A one-dimensional complex ABC with contact forces

The real line holds one particle A of mass 4 and charge −1, one particle B of mass 5 and charge 1 and one particle C of mass 5 and charge 6. H = Σpᵢ²/2mᵢ + Σgᵢⱼδ(xᵢ − xⱼ) over three pairs (ħ = 1), with the charges' products g(AB) = −1, g(AC) = −6 and g(BC) = 6. Is ABC stable, and where is the bottom E of its spectrum?

Decimal bounds, including those on the binding energy, are rounded outwards (lower ones down, upper ones up). Percentages come from the printed bounds.

A pair of reduced mass μ has the cusp exp(−κ|x|), with κ = −μg: κ(AB) = 1 × 20/9 = 20/9, κ(AC) = 6 × 20/9 = 40/3 and κ(BC) = −6 × 5/2 = −15. So AB is bound at −½ × 20/9 × 1 = −10/9 and AC is bound at −½ × 40/3 × 6 = −40.

Hall–Post: the internal kinetic energy is the sum of the pairs' relative ones with weights (mᵢ + mⱼ)/14, and each weight divides that pair's energy. Dropping the BC repulsion leaves E ≥ −(10/9)/(9/14) − 40/(9/14) = −5180/81 ≥ −63.950618.

Barta: E is at least the least Hψ/ψ of any positive ψ. The product ψ of the three cusps cancels every δ, and decays in each gap at the rate a = Σκ of the pairs spanning it. With vᵢ = −∂ᵢ ln ψ/mᵢ, the three orderings up to reflection have
ordering | a | v | Hψ/ψ = −Σ½mv²
ABC | 140/9, −5/3 | −35/9, 31/9, −1/3 | −2450/81 − 4805/162 − 5/18 = −1625/27
ACB | 140/9, −115/9 | −35/9, 17/3, −23/9 | −2450/81 − 1445/18 − 2645/162 = −3425/27
BAC | −115/9, −5/3 | 23/9, −25/9, −1/3 | −2645/162 − 1250/81 − 5/18 = −865/27
The least value, in ACB, proves E ≥ −3425/27 ≥ −126.851852. The rate between B and AC is −115/9, so ψ is not normalizable and is no trial state.

The v need not be a gradient. Squaring ∂ᵢ + mᵢvᵢ proves E ≥ −max Σ½mv² whenever the separation speeds of two neighbours, before and after their exchange, add up to at least −2g: 2 for AB, 12 for AC and −12 for BC. The optimum rounds to this, with v reversed and negated in mirror images.
ordering | v | Σ½mv²
ABC | −3.14, 2.45, 0.06 | 34.73445
ACB | −3.33, 2.67, 0 | 40.00005
BAC | 0, −3.33, 2.67 | 40.00005
In BAC, for instance, BA has −3.33 + 5.59 = 2.26 with ABC and AC has 6 + 6 = 12 with BCA. Hence E ≥ −40.00005.

For an upper bound, let the rate in a gap depend freely on the two groups that it separates: a = 13.3 for A–BC, 0.01 for B–AC and 13.3 for C–AB.
ordering | probability | v | Σ½mv² | contacts Σga
ABC | 0.0004 | −3.325, 0, 2.66 | 39.80 | −13.3 + 79.8 = 66.5
ACB | 0.4998 | −3.325, 2.658, 0.002 | 39.77 | −79.8 + 0.06 = −79.74
BAC | 0.4998 | −0.002, −3.3225, 2.66 | 39.77 | −0.01 − 79.8 = −79.81
The unrounded entries give E ≤ −39.949672, and sums of 3, 8 and 24 such functions give −39.999893, −39.999909 and −39.999928 (0.48 s).

Against E ≤ −40, the energy of separated fragments, relative gaps are 60% for Hall–Post, 217% for Barta and 2.5×10⁻⁶% for the unrounded v, whose bound is −40.000001 (10 ms). Dropping the BC repulsion lowers that to −41.581.

Thresholds are −40 for B + AC, −10/9 for C + AB and 0 for A + BC. The upper bound is not below the value for B + AC, so stability is left open, but the binding energy cannot exceed 0.000001.